Mean-field theory and entanglement in the XYZ model on a square

Each site has a spin ½ with Pauli matrices X, Y, Z, and a string is a product of these. Is the lowest energy of a product of single-site states also a lower bound on the lowest eigenvalue E₀?
  (a) H = X₁X₂ + X₁X₄ + X₂X₃ + X₃X₄ + 2Y₁Y₂ + 2Y₁Y₄ + 2Y₂Y₃ + 2Y₃Y₄ + 4Z₁Z₂ + 4Z₁Z₄ + 4Z₂Z₃ + 4Z₃Z₄
  (b) H = −2X₁X₂ − 2X₁X₄ − 2X₂X₃ − 2X₃X₄ − Y₁Y₂ − Y₁Y₄ − Y₂Y₃ − Y₃Y₄ + Z₁Z₂ + Z₁Z₄ + Z₂Z₃ + Z₃Z₄

Bounds are rounded outwards (lower ones down, upper ones up). Percentages come from the rounded numbers as printed.

(a) Such a product, with Bloch vectors (xᵢ, yᵢ, zᵢ), has the energy E = x₁x₂ + x₁x₄ + x₂x₃ + x₃x₄ + 2y₁y₂ + 2y₁y₄ + 2y₂y₃ + 2y₃y₄ + 4z₁z₂ + 4z₁z₄ + 4z₂z₃ + 4z₃z₄. Each vector has length at most 1, so with one Lagrange multiplier for each site,
  L = 8(x₁² + y₁² + z₁²) + 8(x₂² + y₂² + z₂²) + 8(x₃² + y₃² + z₃²) + 8(x₄² + y₄² + z₄²) ≤ 32,
and completing the squares gives
  2E + L = 2(2z₁ + z₂ + z₄)² + 2(z₂ + 2z₃ + z₄)² + 4(z₂ − z₄)² + (1/2)(4y₁ + y₂ + y₄)² + (1/2)(y₂ + 4y₃ + y₄)² + (1/7)(7y₂ − y₄)² + (48/7)y₄² + (1/8)(8x₁ + x₂ + x₄)² + (1/8)(x₂ + 8x₃ + x₄)² + (1/124)(31x₂ − x₄)² + (240/31)x₄².
So every product of single-site states, and every mixture of them, has E ≥ −16.

Now allow entanglement, and start from the uniform mixture with Z₁Z₂ = Z₂Z₃ = Z₁Z₄ = −1. With c = cos θ and s = sin θ, U = exp(iθG/2) has U†PU = cP + i·sPG if P anticommutes with G. Apply U in turn for
  G = Z₂Y₃X₄, c₁ = 12/13, s₁ = −5/13
  G = X₁Z₂Y₄, c₂ = 24/25, s₂ = 7/25
  G = Z₁X₂Y₃, c₃ = 24/25, s₃ = 7/25
  G = Y₁X₂Z₄, c₄ = 24/25, s₄ = −7/25
Only products of the fixed strings have nonzero means in the starting state, so ⟨X₁X₂⟩ = −s₁s₂s₃c₄ + c₁s₄ = −9324/40625, ⟨X₁X₄⟩ = −c₁s₂c₃ = −2016/8125, ⟨X₂X₃⟩ = −c₁c₂s₃ = −2016/8125, ⟨X₃X₄⟩ = s₁c₂c₃c₄ = −13824/40625, ⟨Y₁Y₂⟩ = c₁c₂c₃s₄ = −48384/203125, ⟨Y₁Y₄⟩ = −s₂c₃c₄ = −4032/15625, ⟨Y₂Y₃⟩ = −c₂s₃c₄ = −4032/15625, ⟨Y₃Y₄⟩ = s₁c₄ − c₁s₂s₃s₄ = −70884/203125, ⟨Z₁Z₂⟩ = ⟨Z₃Z₄⟩ = −c₂c₃ = −576/625, ⟨Z₁Z₄⟩ = ⟨Z₂Z₃⟩ = −c₁c₄ − s₁s₂s₃s₄ = −36343/40625. This gives ⟨H⟩ = −9324/40625 − 2016/8125 − 2016/8125 − 13824/40625 + 2·(−48384/203125) + 2·(−4032/15625) + 2·(−4032/15625) + 2·(−70884/203125) + 4·(−576/625) + 4·(−36343/40625) + 4·(−36343/40625) + 4·(−576/625) ≤ −17.8021. That is 11% deeper than the bound on products. So mean-field theory gives no lower bound, and every ground state is entangled.

On any set of mutually anticommuting strings P, Σ⟨P⟩² ≤ 1, because the operator Σ⟨P⟩P has the mean Σ⟨P⟩² and squares to that same number. These inequalities can be added with weights. The weighted sets
  1 × {X₂X₃, Z₁Z₂}
  1 × {X₁X₂, Z₂Z₃}
  2 × {Y₁Y₂, Z₂Z₃}
  2 × {Y₂Y₃, Z₁Z₂}
  1 × {X₃X₄, Z₁Z₄}
  1 × {X₁X₄, Z₃Z₄}
  2 × {Y₁Y₄, Z₃Z₄}
  2 × {Y₃Y₄, Z₁Z₄}
add up to ⟨X₁X₂⟩² + ⟨X₁X₄⟩² + ⟨X₂X₃⟩² + ⟨X₃X₄⟩² + 2⟨Y₁Y₂⟩² + 2⟨Y₁Y₄⟩² + 2⟨Y₂Y₃⟩² + 2⟨Y₃Y₄⟩² + 3⟨Z₁Z₂⟩² + 3⟨Z₁Z₄⟩² + 3⟨Z₂Z₃⟩² + 3⟨Z₃Z₄⟩² ≤ 12. By Cauchy–Schwarz, with each squared coupling divided by its coefficient in that sum,
  ⟨H⟩² ≤ 12·(1 + 1 + 1 + 1 + 4/2 + 4/2 + 4/2 + 4/2 + 16/3 + 16/3 + 16/3 + 16/3) = 400,
so all states have ⟨H⟩ ≥ −20.

Hence −20 ≤ E₀ ≤ −17.8021, a gap of 12% of the trial energy's depth below the spectrum's mean (at 0). Numerically (uncertified) E₀ ≈ −19.6974, so the upper bound has 86% of the slack.

(b) Here E = −2x₁x₂ − 2x₁x₄ − 2x₂x₃ − 2x₃x₄ − y₁y₂ − y₁y₄ − y₂y₃ − y₃y₄ + z₁z₂ + z₁z₄ + z₂z₃ + z₃z₄. With
  L = 4(x₁² + y₁² + z₁²) + 4(x₂² + y₂² + z₂²) + 4(x₃² + y₃² + z₃²) + 4(x₄² + y₄² + z₄²) ≤ 16,
we have
  2E + L = (2x₁ − x₂ − x₄)² + (−x₂ + 2x₃ − x₄)² + 2(x₂ − x₄)² + (1/4)(4y₁ − y₂ − y₄)² + (1/4)(−y₂ + 4y₃ − y₄)² + (1/14)(7y₂ − y₄)² + (24/7)y₄² + (1/4)(4z₁ + z₂ + z₄)² + (1/4)(z₂ + 4z₃ + z₄)² + (1/14)(7z₂ − z₄)² + (24/7)z₄².
So every product of single-site states has E ≥ −8.

Now allow entanglement, and start from the uniform mixture with X₁X₂ = X₁X₄ = X₃X₄ = 1. Apply U in turn for
  G = Y₁X₂Z₄, c₁ = 15/17, s₁ = −8/17
  G = Y₁Z₂X₄, c₂ = 12/13, s₂ = −5/13
  G = X₁Y₃Z₄, c₃ = 12/13, s₃ = −5/13
  G = Z₂Y₃X₄, c₄ = 24/25, s₄ = −7/25
Then ⟨X₁X₂⟩ = ⟨X₃X₄⟩ = c₁c₄ = 72/85, ⟨X₁X₄⟩ = ⟨X₂X₃⟩ = c₂c₃ = 144/169, ⟨Y₁Y₂⟩ = −c₁s₂c₃c₄ = 864/2873, ⟨Y₁Y₄⟩ = −s₁c₂c₄ + s₂s₃s₄ = 26977/71825, ⟨Y₂Y₃⟩ = −c₁c₂c₃s₄ = 3024/14365, ⟨Y₃Y₄⟩ = −c₂s₃c₄ + s₁s₂s₄ = 4168/14365, ⟨Z₁Z₂⟩ = s₂c₃ = −60/169, ⟨Z₁Z₄⟩ = s₁c₃c₄ = −2304/5525, ⟨Z₂Z₃⟩ = c₁s₄ = −21/85, ⟨Z₃Z₄⟩ = c₁c₂s₃ = −900/2873. This gives ⟨H⟩ = −2·(72/85) − 2·(144/169) − 2·(144/169) − 2·(72/85) − 864/2873 − 26977/71825 − 3024/14365 − 4168/14365 − 60/169 − 2304/5525 − 21/85 − 900/2873 ≤ −9.3058. That is 16% deeper than the bound on products, so the ground state is entangled.

The weighted sets
  1 × {X₂X₃, Z₁Z₂}
  1 × {X₂X₃, Y₁Y₂}
  1 × {X₁X₂, Z₂Z₃}
  1 × {X₁X₂, Y₂Y₃}
  1 × {X₃X₄, Z₁Z₄}
  1 × {X₁X₄, Z₃Z₄}
  1 × {X₃X₄, Y₁Y₄}
  1 × {X₁X₄, Y₃Y₄}
add up to 2⟨X₁X₂⟩² + 2⟨X₁X₄⟩² + 2⟨X₂X₃⟩² + 2⟨X₃X₄⟩² + ⟨Y₁Y₂⟩² + ⟨Y₁Y₄⟩² + ⟨Y₂Y₃⟩² + ⟨Y₃Y₄⟩² + ⟨Z₁Z₂⟩² + ⟨Z₁Z₄⟩² + ⟨Z₂Z₃⟩² + ⟨Z₃Z₄⟩² ≤ 8. By Cauchy–Schwarz,
  ⟨H⟩² ≤ 8·(4/2 + 4/2 + 4/2 + 4/2 + 1 + 1 + 1 + 1 + 1 + 1 + 1 + 1) = 128,
so all states have ⟨H⟩ ≥ −8√2 ≥ −11.3138.

Hence −11.3138 ≤ E₀ ≤ −9.3058, a gap of 22% of the trial energy's depth below the spectrum's mean (at 0). Numerically E₀ ≈ −10.9282, so the upper bound has 81% of the slack.